Young-diagram inequalities for the SU(3) isosceles triangular tube

For each n ∈ ℤ, the sites aₙ, bₙ and cₙ have three states (colours), P swaps two sites, and

H = Σₙ [2 [P(aₙ, aₙ₊₁) + P(bₙ, bₙ₊₁) + P(cₙ, cₙ₊₁)] + 3 [P(aₙ, bₙ) + P(bₙ, cₙ)] + 4 P(aₙ, cₙ)].

Bound the ground-state energy per cell, e, in exact rationals.

Bounds and percentage ranges are rounded outwards (lower ends down, upper ends up). The gap and percentages come from the printed bounds.

Averaged over n, let x = ⟨P(aₙ, aₙ₊₁) + P(cₙ, cₙ₊₁)⟩/2, y = ⟨P(bₙ, bₙ₊₁)⟩, z = ⟨P(aₙ, bₙ) + P(bₙ, cₙ)⟩/2 and u = ⟨P(aₙ, cₙ)⟩, so that e = 4x + 2y + 6z + 4u. A block here is two groups of sites, with one coupling inside each and one between them. The sum P(A) of all swaps in a group equals Σ(column − row) over the boxes of its Young diagram, which has at most three rows and is written by row lengths. The swaps across are P(A; B) = P(A ∪ B) − P(A) − P(B), and α⊗β → γ gives the diagrams of A, B and A ∪ B. A block's lowest level, averaged over its images under the lattice's symmetries, is a linear inequality on the means, and a linear program combines these.

Single bonds give x ≥ −1, y ≥ −1, z ≥ −1 and u ≥ −1, so e ≥ −4 − 2 − 6 − 4 = −16. Such blocks of three gain nothing in x, y, z and u alone.

Blocks of four sites:
- P(a₁, b₂; b₁, a₂) is least for [11]⊗[2] → [211], at −2 + 1 − 1 = −2, tied with [2]⊗[11] → [211] and [2]⊗[2] → [22], so x + y + 2z ≥ −2 (the last optimum had −4).
- P(a₁, c₂; c₁, a₂) is least for [11]⊗[2] → [211], at −2 + 1 − 1 = −2, tied with [2]⊗[11] → [211] and [2]⊗[2] → [22], so x + u ≥ −1 (was −2).
Then e = 2(x + y + 2z) + 2(x + u) + 2z + 2u ≥ −4 − 2 − 2 − 2 = −10. An optimal point is x = 0, y = 0, z = −1, u = −1. Such blocks of five or six gain nothing in x, y, z and u alone.

All two-group blocks of up to six among seven consecutive sites (ordered a₁, b₁, c₁, a₂, …), with 10 unknowns, stay at −10.

From above, take products of antisymmetrized blocks. A swap is −1 inside one, and between blocks its mean is the chance of equal colours. Periods of 1, 2, 3 and 4 cells were searched.
- Single sites, repeated every two cells: give colour 1 to a₁, c₂, colour 2 to b₁, a₂ and colour 3 to c₁, b₂. Then x = 0, y = 0, z = 0 and u = 0, so e ≤ 0.
- Pairs, repeated every two cells: antisymmetrize a₁c₁ in colours {1, 2} and a₂c₂ in colours {1, 3}; give colour 2 to b₂ and colour 3 to b₁. Then x = 1/4, y = 0, z = 0 and u = −1, so e ≤ −3.
- Up to three sites, repeated every cell: antisymmetrize a₁b₁c₁ in a singlet. Then x = 1/3, y = 1/3, z = −1 and u = −1, so e ≤ −8.

Numerically, weighted clusters of 9 sites certify e ≥ −8.815 (4 s for the best cluster tried), and a matrix-product state of bond dimension 32 certifies e ≤ −8.765 (5 s). The gap between the rational bounds −10 and −8 is 2.00, about 14% of the best upper bound's depth below the infinite-temperature energy of 16/3. By the numerical bounds, the rational lower bound's own error is 59 to 62% of that gap.

The matrix-product state has x = 0.1083, y = 0.0552, z = −0.9208 and u = −0.9461 (uncertified). Its excess over −10 is the sum of each inequality's slack times its multiplier:

inequality | slack | multiplier | product
x + y + 2z ≥ −2 | 0.3219 | 2 | 0.6438
x + u ≥ −1 | 0.1622 | 2 | 0.3244
z ≥ −1 | 0.0792 | 2 | 0.1584
u ≥ −1 | 0.0539 | 2 | 0.1078

These products, from the rounded means, add up to 1.2344.

With coupling J on the u bonds, e = 4x + 2y + 6z + Ju. Other blocks then matter too:
- 2P(a₁, c₁; b₁) − P(a₁, c₁) is least for [11]⊗[1] → [111], at 2(−3 + 1) − (−1) = −3, tied with [2]⊗[1] → [21], so 4z − u ≥ −3.
- P(a₁, b₂, a₃; a₂) is least for [21]⊗[1] → [211], at −2 − 0 = −2, so 2x + z ≥ −2.
- P(a₁, b₂, c₂, a₃; a₂) is least for [22]⊗[1] → [221], at −2 − 0 = −2, tied with [31]⊗[1] → [311], so 2x + z + u ≥ −2.

J | optimal x, y, z, u | e ≥
0 to 3/4 | −5/8, 1/8, −3/4, 0 | −27/4
3/4 to 12 | 0, 0, −1, −1 | −6 − J